Two-electron density-matrix bounds for H₂AlS, (7e, 6o)

The model geometry is planar C2v, with these bond lengths in Å: Al–S 2.17; each Al–H 1.59. Angle: H1–Al–H2 125°. H is the Coulomb Hamiltonian of 7 electrons in the 6 natural orbitals of a ²B₂ CASSCF/cc-pVDZ solution, with 12 inner orbitals (7 a₁, 2 b₁, 3 b₂) kept full. This finite model is defined by its integrals in double precision, and its lower bounds say nothing about the continuum.

Orbitals (C2v labels; main atomic weights; outer means beyond the valence shells):
1 (a₁): mainly s; S 3s 76%, Al 3p 13%
2 (b₁): S 3pπ
3 (a₁): on S; S 3p 76%, S 3s 14%
4 (b₂): S 3p
5 (a₁): partly outer
6 (b₁): outer S d

The determinant Φ with occupations |222100⟩ and unpaired spins up lies at −640.6195 hartree. E is H's lowest doublet eigenvalue, in millihartree (mEh) from there, and −E will be called the correlation energy. How closely does each positivity condition bound E, and what does it forbid?

Energy bounds are rounded outwards (lower ones down, upper ones up). The gaps and percentages that follow come from the printed numbers, and are rounded down where marked ≥.

⟨H⟩ is linear in the one- and two-electron density matrices (the moments), so its minimum under conditions that every state obeys is a lower bound, here certified in interval arithmetic. The minimizing moments are called the optimum. With annihilators a, occupations n = a†a and their total N, ⟨B†B⟩ ≥ 0 for any linear combination B of monomials aa (D), a†a† (Q) or a†a (G). For aaa (T1) or a†aa (T2), the three-electron terms cancel in ⟨B†B + BB†⟩ ≥ 0. With S_z = S = 1/2, the sum rules are ⟨X(N↑ − 4)⟩ = ⟨X(N↓ − 3)⟩ = ⟨XS₊⟩ = 0 for X = 1 or a†a. They fix 6 ↑↑, 12 ↑↓ and 3 ↓↓ electron pairs, and 1, 6 and 3 hole pairs. The 314 distinct moments fill blocks of these sizes.
operators | A₁ | A₂ | B₁ | B₂
D, Q, ΔS_z = 0 | 14 | 4 | 12 | 6
D, Q, ΔS_z = ±1 | 4 | 2 | 6 | 3
G, ΔS_z = 0 | 28 | 8 | 24 | 12
G, ΔS_z = ±1 | 14 | 4 | 12 | 6
T1, ΔS_z = ±1/2 | 27 | 18 | 28 | 17
T1, ΔS_z = ±3/2 | 4 | 6 | 6 | 4
T2, ΔS_z = ±1/2 | 99 | 54 | 96 | 57
T2, ΔS_z = ±3/2 | 27 | 18 | 28 | 17

H couples Φ by V = 130 mEh to a function with occupations |211111⟩ that lies Δ = 1381 above it, so those two alone reach about Δ/2 − √(V² + Δ²/4) = −12. Full CI (49 ²B₂ functions) gives a state Ψ with the leading weights |222100⟩ 0.979, |211111⟩ 0.0071, |220120⟩ 0.0047, |202102⟩ 0.0029, |220102⟩ 0.0027, |122110⟩ 0.0025 and occupations 1.996, 1.986, 1.978, 1.000, 0.021, 0.019. Ψ proves E ≤ −31.1942 and is numerically exact, so a lower bound's gap to that is its own slack. Among cheaper upper bounds, CISD (27 functions) gives −30.75 and CISDT (44 functions) gives −30.96, with excitations counted by orbital occupations.

In the ladder, Pauli caps each spin orbital at one electron. An eigenvalue is the least value of a condition's mean square over B with coefficients of norm 1, and the last column has those below −10⁻⁵ of the next two conditions, at each optimum.
conditions | E ≥ | gap | gap over −E | seconds | eigenvalues
D | −2512 | 2480.8058 | 7953% | 0.1 | Q −2.3, G −8.2
D+Pauli | −1436 | 1404.8058 | 4503% | 0.1 | Q −1.0, G −3.2
DQ | −104.5 | 73.3058 | 235% | 0.2 | G −0.24, T1 −0.10
DG | −39.17 | 7.9758 | 26% | 0.2 | Q −0.014, T1 −0.0084
DQG | −33.73 | 2.5358 | 8.1% | 0.3 | T1 −0.0032, T2 −0.0055
DQG+T1 | −32.055 | 0.8608 | 2.8% | 0.5 | T2 −0.0012
DQG+T2 | −31.2168 | 0.0226 | 0.072% | 2.2 | –
DQG+T1+T2 | −31.2168 | 0.0226 | 0.072% | 2.0 | –

D alone lets orbital 1 [mainly s] hold 3.31 electrons, and Pauli closes 43% of the D gap.

The D+Pauli optimum violates Q, for example on orbitals 1 [mainly s] and 3 [on S]. Take B₁ = a†₁↑a†₁↓ and B₂ = a†₃↑a†₃↓.
rounded mean of | Ψ | D+Pauli
B₁†B₁ = (1−n₁↑)(1−n₁↓) = 1 − n₁↑ − n₁↓ + n₁↑n₁↓ | 0.001 | 0.679
B₂†B₂ = (1−n₃↑)(1−n₃↓) = 1 − n₃↑ − n₃↓ + n₃↑n₃↓ | 0.008 | 0.604
B₁†B₂ = a₁↓a₁↑a†₃↑a†₃↓ = a†₃↑a†₃↓a₁↓a₁↑ | 0.002 | −1.628
In the last column the cross term's size exceeds the Cauchy–Schwarz limit √(0.679×0.604) = 0.640. For B = B₁ + B₂, ⟨B†B⟩ = 0.679 + 0.604 − 2×1.628 = −1.973, against 0.013 in Ψ. In all, Q closes 95% of the D+Pauli gap. Imposing this 2×2 block alone gives E ≥ −1392, or 3.3% of the gain from Q. All of Q on these 2 orbitals gives E ≥ −1215, or 17% of that gain.

The DQ optimum violates G, for example on orbitals 5 [partly outer] and 6 [outer S d]. Take B₁ = a†₅↑a₆↓ and B₂ = a†₆↑a₅↓.
rounded mean of | Ψ | DQ
B₁†B₁ = (1−n₅↑)n₆↓ = n₆↓ − n₅↑n₆↓ | 0.008 | 0.006
B₂†B₂ = n₅↓(1−n₆↑) = n₅↓ − n₅↓n₆↑ | 0.008 | 0.000
B₁†B₂ = a†₆↓a₅↑a†₆↑a₅↓ = −a†₆↑a†₆↓a₅↓a₅↑ | −0.005 | −0.036
In the last column B₂ has a mean square of about zero, which by Cauchy–Schwarz leaves no room for such a cross term. For B = B₁ + B₂, ⟨B†B⟩ = 0.006 + 0.000 − 2×0.036 = −0.066, against 0.006 in Ψ. In all, G closes 97% of the DQ gap. Imposing this 2×2 block alone gives E ≥ −100.6, or 5.5% of the gain from G. All of G on these 2 orbitals gives E ≥ −92.1, or 18% of that gain.

The DG optimum violates Q, for example on orbital 4 [S 3p]. For B = a†₄↑a†₄↓, B†B = (1−n₄↑)(1−n₄↓) = 1 − n₄↑ − n₄↓ + n₄↑n₄↓ has the rounded mean 0.000 in Ψ, but −0.002 in that optimum. In all, Q closes 68% of the DG gap. Imposing this inequality alone gives E ≥ −39.03, or 2.6% of the gain from Q.

The DQG optimum violates T1, for example on orbitals 2 [S 3pπ], 3 [on S] and 6 [outer S d]. For B = a₆↓a₃↑a₂↓ (braces are anticommutators), {B†, B} = n₂↓n₃↑n₆↓ + (1−n₂↓)(1−n₃↑)(1−n₆↓) = 1 − n₂↓ − n₃↑ − n₆↓ + n₂↓n₃↑ + n₂↓n₆↓ + n₃↑n₆↓ has the mean 0.0002 in Ψ, but −0.0020 in that optimum. In all, T1 closes 66% of the DQG gap. Imposing this inequality alone gives E ≥ −33.66, or 4.2% of the gain from T1. All of T1 on these 3 orbitals gives E ≥ −33.63, or 6.0% of that gain.

The DQG optimum violates T2, for example on orbitals 2 [S 3pπ], 3 [on S], 5 [partly outer] and 6 [outer S d]. Take B₁ = a†₆↑a₆↓a₃↓ and B₂ = a†₅↑a₆↓a₂↓.
rounded mean of | Ψ | DQG
{B₁†, B₁} = n₃↓(1−n₆↑)n₆↓ + (1−n₃↓)n₆↑(1−n₆↓) = n₆↑ − n₃↓n₆↑ + n₃↓n₆↓ − n₆↑n₆↓ | 0.0033 | 0.0008
{B₂†, B₂} = n₂↓(1−n₅↑)n₆↓ + (1−n₂↓)n₅↑(1−n₆↓) | 0.0032 | −0.0011
{B₁†, B₂} = −[n₆↓ + (1−n₆↓)]a†₃↓a†₅↑a₆↑a₂↓ = −a†₃↓a†₅↑a₆↑a₂↓ | −0.0028 | −0.0036
The last column's −0.0011 for B₂ is already impossible, and the cross term makes it worse. For B = B₁ + B₂, ⟨B†B + BB†⟩ = 0.0008 − 0.0011 − 2×0.0036 = −0.0075, against 0.0009 in Ψ. In all, T2 closes 99.1% of the DQG gap. Imposing this 2×2 block alone gives E ≥ −33.38, or 14% of the gain from T2. All of T2 on these 4 orbitals gives E ≥ −32.624, or 44% of that gain.

The DQG+T1 optimum violates T2, for example on orbitals 1 [mainly s], 4 [S 3p] and 5 [partly outer]. Take B₁ = a†₁↑a₅↓a₄↓ and B₂ = a†₁↑a₄↓a₁↓.
rounded mean of | Ψ | DQG+T1
{B₁†, B₁} = (1−n₁↑)n₄↓n₅↓ + n₁↑(1−n₄↓)(1−n₅↓) = n₁↑ − n₁↑n₄↓ − n₁↑n₅↓ + n₄↓n₅↓ | 0.9879 | 0.9826
{B₂†, B₂} = (1−n₁↑)n₁↓n₄↓ + n₁↑(1−n₁↓)(1−n₄↓) | 0.0005 | 0.0001
{B₁†, B₂} = −[(1−n₁↑)n₄↓ − n₁↑(1−n₄↓)]a†₅↓a₁↓ = (n₁↑ − n₄↓)a†₅↓a₁↓ | 0.0204 | 0.0226
In the last column the cross term's size exceeds the Cauchy–Schwarz limit √(0.9826×0.0001) = 0.0099. For B = B₁ − 29B₂, ⟨B†B + BB†⟩ = 0.9826 + 841×0.0001 − 58×0.0226 = −0.2441, against 0.2252 in Ψ. In all, T2 closes 97% of the DQG+T1 gap. Imposing this 2×2 block alone gives E ≥ −32.030, or 3.0% of the gain from T2. All of T2 on these 3 orbitals gives E ≥ −31.995, or 7.2% of that gain.

The optima's moments, here and above, are uncertified. In this selection, n with no arrow counts both spins, and S is an orbital's spin.
rounded mean of | Ψ | DQG+T1+T2 | DQG+T1 | DQG | DQ
n₁ | 1.996 | 1.996 | 1.996 | 1.995 | 1.961
n₂ | 1.986 | 1.986 | 1.981 | 1.973 | 1.922
n₃ | 1.978 | 1.978 | 1.976 | 1.974 | 1.853
n₄ | 1.000 | 1.000 | 1.005 | 1.013 | 1.118
n₅ | 0.021 | 0.021 | 0.022 | 0.023 | 0.067
n₆ | 0.019 | 0.019 | 0.020 | 0.022 | 0.078
a†₅↑a†₅↓a₃↓a₃↑ | −0.068 | −0.068 | −0.070 | −0.066 | −0.190
a†₆↑a†₆↓a₂↓a₂↑ | −0.054 | −0.054 | −0.055 | −0.055 | −0.203
a†₆↑a†₆↓a₃↓a₃↑ | −0.052 | −0.052 | −0.053 | −0.060 | −0.112
S₂·S₆ | −0.005 | −0.005 | −0.005 | −0.005 | 0.004
S₃·S₅ | −0.005 | −0.005 | −0.005 | −0.005 | 0.002

So −31.2168 ≤ E ≤ −31.1942. CISD provably holds at least 30.75/33.73 ≥ 91.1% of the correlation energy by DQG, and 30.75/31.2168 ≥ 98.5% by DQG+T1+T2.